The order of the low levels of BeHeH⁵⁺ (line, R = 1 bohr)

Two electrons move in the continuum around fixed nuclei: Be, H and He lie on a line in that order, with spacing R, where R = 1. In atomic units Ĥ = h₁ + h₂ + 1/r₁₂, with h = −∇²/2 − 4/r_Be − 1/r_H − 2/r_He. Energies omit the nuclear repulsion, 2/1 + 4/1 + 8/2 = 10. The point group is C∞v, of whose rotations about the z axis only multiples of 45° are used to sort the states. Levels are numbered 1¹Σ⁺, 2¹Σ⁺, … in each sector. How much of their order can be proved?

Bounds are rounded outwards (lower ones down, upper ones up). Gaps come from the printed numbers.

The states of h below −1.26 are counted by the eigenvalues above 1 of its Birman–Schwinger kernel. Expanding that in 1950 Sturmians, with a bound on the rest, shows that eigenvalue number 28 is at most 0.972, so there are only 27: 9×σ + 5×π + 3×δ + φ. Gaussian orbitals |i⟩ approximate those, and 2×π + 3×σ more allow for correlation. Bounds on their residuals prove h ≥ Σ eᵢ|i⟩⟨i| − 1.26(1 − P), where P projects on all 34. These are the main ones used below, with their radius about the centre of charge, their mean inverse distance from each kind of centre (which shows where they sit) and their e:

orbital | √⟨r²⟩ | ⟨1/r_Be⟩ | ⟨1/r_H⟩ | ⟨1/r_He⟩ | e
1σ | 0.812 | 3.98 | 1.03 | 0.51 | −10.027
2σ | 1.09 | 0.83 | 1.57 | 1.54 | −5.471
3σ | 1.31 | 0.95 | 1.22 | 1.51 | −3.984
1π | 1.28 | 1.05 | 0.88 | 0.55 | −3.789
4σ | 1.8 | 1.08 | 0.61 | 0.41 | −3.315
2π | 1.8 | 0.65 | 0.71 | 0.72 | −2.638
5σ | 2.2 | 0.57 | 0.73 | 0.60 | −2.450
1δ | 2.1 | 0.57 | 0.57 | 0.46 | −2.174

Without repulsion a configuration has its bare energy, the sum of its e. A state with an electron outside P is only known to lie above −10.027 − 1.26 = −11.287, a ceiling on every bound from these orbitals. Bazley's projection restores part of the repulsion: by Cauchy–Schwarz, 1/r₁₂ is at least the operator that is (Q r₁₂ Q)⁻¹ on a set Q of configurations and 0 elsewhere, so that replacement lowers every level. Here Q holds all 1156 products, and the true Ĥ in the same space gives upper bounds (31 s). Each gap is relative to the level's distance below the one-electron ion at −10.023.

level | leading configuration (uncertified) | its bare energy | lower | upper | gap
1¹Σ⁺ | (1σ)² 98% | −10.027 − 10.027 = −20.054 | −17.946 | −17.708 | 3.1%
1³Σ⁺ | 1σ 2σ 97% | −10.027 − 5.471 = −15.498 | −14.810 | −14.795 | 0.31%
2¹Σ⁺ | 1σ 2σ 94% | −10.027 − 5.471 = −15.498 | −14.759 | −14.725 | 0.72%
2³Σ⁺ | 1σ 3σ 96% | −10.027 − 3.984 = −14.011 | −13.247 | −13.213 | 1.1%
3¹Σ⁺ | 1σ 3σ 92% | −10.027 − 3.984 = −14.011 | −13.134 | −13.044 | 3.0%
1³Π | 1σ 1π 95% | −10.027 − 3.789 = −13.816 | −12.952 | −12.926 | 0.90%
1¹Π | 1σ 1π 91% | −10.027 − 3.789 = −13.816 | −12.889 | −12.841 | 1.7%
3³Σ⁺ | 1σ 4σ 96% | −10.027 − 3.315 = −13.342 | −12.558 | −12.533 | 1.0%
4¹Σ⁺ | 1σ 4σ 90% | −10.027 − 3.315 = −13.342 | −12.474 | −12.412 | 2.6%
2³Π | 1σ 2π 93% | −10.027 − 2.638 = −12.665 | −12.075 | −12.050 | 1.2%
2¹Π | 1σ 2π 88% | −10.027 − 2.638 = −12.665 | −12.048 | −12.008 | 2.0%
4³Σ⁺ | 1σ 5σ 92% | −10.027 − 2.450 = −12.477 | −11.987 | −11.963 | 1.2%
5¹Σ⁺ | 1σ 5σ 87% | −10.027 − 2.450 = −12.477 | −11.975 | −11.940 | 1.8%
1³Δ | 1σ 1δ 95% | −10.027 − 2.174 = −12.201 | −11.692 | −11.660 | 2.0%
1¹Δ | 1σ 1δ 95% | −10.027 − 2.174 = −12.201 | −11.691 | −11.657 | 2.1%

The same calculation puts every other level at −11.528 or above, so exactly 5·1 + 3·2 + 4·3 + 3·6 = 41 states lie lower, counting each level's spin and spatial degeneracy. The proved order is 1¹Σ⁺ < 1³Σ⁺ < 2¹Σ⁺ < 2³Σ⁺ < 3¹Σ⁺ < 1³Π < 1¹Π < 3³Σ⁺ < 4¹Σ⁺ < 2³Π < 2¹Π < {4³Σ⁺, 5¹Σ⁺} < {1³Δ, 1¹Δ}, with overlapping enclosures in braces.

Separate Temple–Lehmann bounds with correlated Gaussians narrow 1¹Σ⁺ to [−17.7230358, −17.7229746], 1³Σ⁺ to [−14.796624, −14.796500] and 1³Π to [−12.930532, −12.929750].

Where one configuration makes up at least half of both a triplet and a singlet of the same symmetry, the best of these enclosures test Hund's rule. The means are those of the pure configuration in each spin:

configuration | levels | ⟨r₁₂⟩ | ⟨1/r₁₂⟩ | singlet − triplet | lower level
1σ 2σ | 1³Σ⁺, 2¹Σ⁺ | 1.57, 1.53 | 0.738, 0.845 | [0.037500, 0.071624] | triplet
1σ 3σ | 2³Σ⁺, 3¹Σ⁺ | 1.64, 1.58 | 0.794, 0.959 | [0.079, 0.203] | triplet
1σ 1π | 1³Π, 1¹Π | 1.27, 1.19 | 0.947, 1.10 | [0.040750, 0.089532] | triplet
1σ 4σ | 3³Σ⁺, 4¹Σ⁺ | 1.40, 1.37 | 0.844, 1.02 | [0.059, 0.146] | triplet
1σ 2π | 2³Π, 2¹Π | 1.96, 1.95 | 0.623, 0.665 | [0.002, 0.067] | triplet
1σ 5σ | 4³Σ⁺, 5¹Σ⁺ | 2.23, 2.23 | 0.544, 0.564 | [−0.012, 0.047] | undecided
1σ 1δ | 1³Δ, 1¹Δ | 2.03, 2.03 | 0.568, 0.573 | [−0.031, 0.035] | undecided